Lehmann's bounds on four ¹A₁ levels of two electrons on three charges 3/2 (isosceles triangle with apex angle 120°, R = 1 bohr)

Two electrons move in the continuum around fixed point charges: X(1) and X(3) are each a distance R from X(2), at an angle of 120°, where R = 1. In atomic units Ĥ = h₁ + h₂ + 1/r₁₂, with h = −∇²/2 − (3/2)/r_X(1) − (3/2)/r_X(2) − (3/2)/r_X(3). Energies omit the Coulomb energy among the centres, 2·(9/4)/1 + (9/4)/1.732 ≈ 5.799. The point group is C2v, with X(1) at (0, 0.87, −0.17), X(2) at (0, 0, 0.33) and X(3) at (0, −0.87, −0.17). In the sector ¹A₁ (totally symmetric), the levels are E₀ ≤ E₁ ≤ …, with each multiplet counted once. Enclose the lowest few together.

Energy bounds are rounded outwards (lower ones and ρ down, upper ones up), and certified gaps are rounded up. Heights above E₀ and their percentages come from the printed bounds.

The states of h below −0.48 are counted by the eigenvalues above 1 of its Birman–Schwinger kernel. Expanding that in 1518 Sturmians, with a bound on the rest, shows that eigenvalue number 31 is at most 0.962, so there are only 30: 13×a₁ + 7×b₂ + 7×b₁ + 3×a₂. Gaussian orbitals |i⟩ approximate those, and 6×a₁ + 3×b₂ + a₂ + 3×b₁ more allow for correlation. Bounds on their residuals prove h ≥ Σ eᵢ|i⟩⟨i| − 0.48(1 − P), where P projects on all 43. These are the main ones used below, with their radius about the centre of charge, their mean inverse distance from each kind of centre (which shows where they sit) and their e:

orbital | √⟨r²⟩ | ⟨1/r_X(1)⟩ | ⟨1/r_X(2)⟩ | e
1a₁ | 0.891 | 1.14 | 1.66 | −4.154
1b₂ | 1.27 | 1.25 | 0.91 | −2.836
2a₁ | 1.48 | 0.80 | 1.04 | −2.113
3a₁ | 2.2 | 0.58 | 0.73 | −1.601
4a₁ | 2.2 | 0.65 | 0.55 | −1.305
5a₁ | 2.8 | 0.42 | 0.45 | −1.033
6a₁ | 3.4 | 0.39 | 0.45 | −0.985

Without repulsion a configuration has its bare energy, the sum of its e. A state with an electron outside P is only known to lie above −4.154 − 0.48 = −4.634, a ceiling on every bound from these orbitals. Bazley's projection restores part of the repulsion: by Cauchy–Schwarz, 1/r₁₂ is at least the operator that is (Q r₁₂ Q)⁻¹ on a set Q of configurations and 0 elsewhere, so that replacement lowers every level.

Alone in Q, a configuration is lifted by 1/⟨r₁₂⟩, which is less than its true ⟨1/r₁₂⟩, while the others stay at their bare energies. The lowest few are:

sector | configuration | bare | ⟨r₁₂⟩ | bare + 1/⟨r₁₂⟩ | ⟨1/r₁₂⟩
¹A₁ | (1a₁)² | −4.154 − 4.154 = −8.308 | 1.142 | −7.43 | 1.15
¹A₁ | 1a₁ 2a₁ | −4.154 − 2.113 = −6.267 | 1.454 | −5.58 | 0.943
¹A₁ | 1a₁ 3a₁ | −4.154 − 1.601 = −5.755 | 2.122 | −5.28 | 0.675
¹A₁ | (1b₂)² | −2.836 − 2.836 = −5.672 | 1.605 | −5.05 | 0.895
¹A₁ | 1a₁ 4a₁ | −4.154 − 1.305 = −5.459 | 2.218 | −5.01 | 0.587
¹A₁ | 1a₁ 5a₁ | −4.154 − 1.033 = −5.187 | 2.724 | −4.82 | 0.443
¹A₁ | 1a₁ 6a₁ | −4.154 − 0.985 = −5.139 | 3.258 | −4.83 | 0.417

That projection supplies a ρ ≤ Eₙ. Take the lowest n Ritz functions ψ of K correlated Gaussians, with upper bounds λ and residuals r = (Ĥ − λ)ψ. If their matrix of (Ĥ − x)(Ĥ − ρ) has k negative eigenvalues, then at least k levels lie between x and ρ, so Eₙ₋ₖ > x. That is Lehmann's bound. Even with half its kinetic energy, h is certified to stay above −5.6. So with T the electrons' kinetic energy and any s > 0, Ĥ + c ≥ (T + s)/2 for c = 11.2 + s/2. Dividing the product by Ĥ + c gives a weighted bound, in which (ρ + c)μ takes the place of ‖r‖² when x is near λ, for a certified μ ≥ 2⟨r|(T + s)⁻¹|r⟩. For comparison, "one by one" estimates the gap from applying that to single functions from the top down, each taking as its ρ the better of the result for the level above and Bazley's bound on it.

¹A₁ has 19·20/2 (a₁⊗a₁) + 10·11/2 (b₂⊗b₂) + 10·11/2 (b₁⊗b₁) + 4·5/2 (a₂⊗a₂) = 310 configurations. With Q made from the lowest orbitals:

orbitals | size of Q | E₀ ≥ | E₁ ≥ | E₂ ≥ | E₃ ≥ | E₄ ≥
1 | 1 | −7.433 | −6.267 | −5.755 | −5.672 | −5.459
2 | 2 | −7.410 | −6.267 | −5.755 | −5.459 | −5.187
3 | 4 | −7.398 | −5.755 | −5.569 | −5.459 | −5.187
4 | 5 | −7.394 | −5.755 | −5.569 | −5.459 | −5.187
6 | 12 | −7.371 | −5.565 | −5.261 | −5.187 | −5.139
9 | 18 | −7.368 | −5.559 | −5.254 | −5.187 | −5.139
13 | 34 | −7.364 | −5.539 | −5.252 | −5.056 | −4.976
30 | 153 | −7.354 | −5.531 | −5.233 | −5.049 | −4.867
36 | 211 | −7.346 | −5.517 | −5.231 | −5.042 | −4.850
43 | 310 | −7.298 | −5.482 | −5.195 | −5.028 | −4.819

Take n = 4, ρ = −4.819, s = 2 and c = 12.2. In brackets is each Ritz value's gap to its weighted lower bound, with both rounded outwards:

K | λ₀ | λ₁ | λ₂ | λ₃ | seconds
8 | −7.177 (4.245) | −5.250 (3.710) | −5.033 (3.227) | −4.845 (2.789) | 0.3
16 | −7.221 (0.931) | −5.387 (2.034) | −5.120 (1.810) | −4.942 (1.642) | 0.5
32 | −7.240 (0.077) | −5.433 (0.886) | −5.157 (0.693) | −4.993 (0.728) | 1.4
64 | −7.249 (0.016) | −5.445 (0.101) | −5.170 (0.201) | −5.010 (0.253) | 3.8
128 | −7.2506 (0.0023) | −5.448 (0.015) | −5.172 (0.019) | −5.014 (0.056) | 12
256 | −7.25087 (0.00032) | −5.4492 (0.0020) | −5.1727 (0.0026) | −5.0146 (0.0081) | 46

At K = 256, the certified gaps compare with the estimates from the matrix's diagonal alone:

level | ‖r‖²/(ρ − λ) | unweighted gap | μ(ρ + c)/(ρ − λ) | weighted gap | one by one
E₀ | 0.334/2.43187 ≈ 0.14 | 0.15 | 0.000101·7.381/2.43187 ≈ 0.00031 | 0.00032 | 0.00038
E₁ | 0.218/0.6302 ≈ 0.35 | 0.94 | 0.000167·7.381/0.6302 ≈ 0.0020 | 0.0020 | 0.0043
E₂ | 0.212/0.3537 ≈ 0.60 | 0.64 | 0.000121·7.381/0.3537 ≈ 0.0025 | 0.0026 | 0.0058
E₃ | 0.267/0.1956 ≈ 1.4 | 0.74 | 0.000213·7.381/0.1956 ≈ 0.0080 | 0.0081 | 0.0080

level | leading configurations (uncertified) | best enclosure | height above E₀
E₀ | (1a₁)² 97% | [−7.25119, −7.25087] | —
E₁ | 1a₁ 2a₁ 89%, 1a₁ 6a₁ 5% | [−5.4512, −5.4492] | [1.79967, 1.80199] (±0.064%)
E₂ | 1a₁ 3a₁ 86%, 1a₁ 7a₁ 7% | [−5.1753, −5.1727] | [2.07557, 2.07849] (±0.070%)
E₃ | 1a₁ 4a₁ 62%, (1b₂)² 33% | [−5.0227, −5.0146] | [2.22817, 2.23659] (±0.19%)